Stability against breakup of charges (−1, −1, +2, +1) of masses (2, 2, 1, 1)

Four point charges move in continuous three-dimensional space, with H = Σ pᵢ²/2mᵢ + Σᵢ<ⱼ qᵢqⱼ/rᵢⱼ and ħ = 1. Particles 1 to 4 have charges −1, −1, +2, +1 and masses 2, 2, 1, 1. E is the bottom of the spectrum, at zero total momentum, with identical particles symmetric in space. Labels such as 13 name groups of particles. Is there a bound state, and by how much?

All bounds are rounded outwards (lower ones down, upper ones up). Percentages come from the printed numbers and, except the first trial function's, are rounded down.

By the HVZ theorem the continuum starts at the lowest breakup into two fragments. A trial energy proves binding only against lower bounds on those. A fragment with no attraction counts as 0, and a pair with attraction −g/r and ν = 1/mᵢ + 1/mⱼ has −g²/(2ν). Triples are bounded below by a verified local energy (Barta) or by their pairs. Upper bounds come from Gaussians or from their own breakups. Rounded outwards:
13, 23: g = 2, ν = 1.5, energy [−1.333334, −1.333333]
14, 24: g = 1, ν = 1.5, energy [−0.333334, −0.333333]
123: [−2.017980, −2.015069], at least 51% below its pair 13
124: [−0.354408, −0.352686], at least 5.8% below its pair 14
134, 234: [−1.335150, −1.333333], not shown to be below its pair 13

The breakups, up to symmetry, are:
fragments | their charges | energy
123 + 4 | 0, +1 | [−2.017980, −2.015069]
13 + 24 | +1, 0 | [−1.666668, −1.666666]
134 + 2 | +2, −1 | [−1.335150, −1.333333]
124 + 3 | −1, +2 | [−0.354408, −0.352686]
12 + 34 | −2, +3 | 0
The lowest is 123 + 4.

A first trial function is exp(−Σ aᵢⱼrᵢⱼ²), with a₁₃ = a₂₃ = 0.34, a₁₄ = a₂₄ = 8.5×10⁻⁴ and the rest zero. Its kinetic energy is (3/2)Σaν ≈ (3/2)(2 × 0.34 × 1.5 + 2 × 8.5×10⁻⁴ × 1.5) ≈ 1.534. Each ⟨1/r⟩ is √(8/(πΩ)), where Ω is the pair's resistance in a network of conductances aᵢⱼ: Ω₁₂ = 5.868, Ω₁₃ = Ω₂₃ = 2.938, Ω₁₄ = Ω₂₄ = 589.7, Ω₃₄ = 589.7. The potential energy is 0.6588 − 4 × 0.9310 − 2 × 0.06571 + 2 × 0.06571 ≈ −3.065. The total, about −1.531, is 24% short of −2.017980.

Sums of such Gaussians, symmetrized and with every aᵢⱼ locally optimized as a random search adds terms, under a growing cap on their widths, give in ball arithmetic the upper bounds U. Margins are relative, and rounded down.
Gaussians | U | margin below −2.017980 | below −2.015069 (no proof) | seconds
1 | −1.7775 | −12.0% | −11.8% | 0.04
3 | −1.9864 | −1.57% | −1.43% | 0.2
8 | −2.0119 | −0.302% | −0.158% | 0.6
20 | −2.014637 | −0.166% | −0.0215% | 1.1
60 | −2.014970 | −0.150% | −0.00492% | 2.4
200 | −2.015036 | −0.146% | −0.00164% | 11

The best U stays 3.3×10⁻⁵ above the fragments' upper bound, with ⟨r₁₄⟩ = 200 in the last trial state. So no binding is found, though these bounds don't exclude it. A separate splitting of H into triples gives E ≥ −2.0871, so the binding energy is at most 0.0721.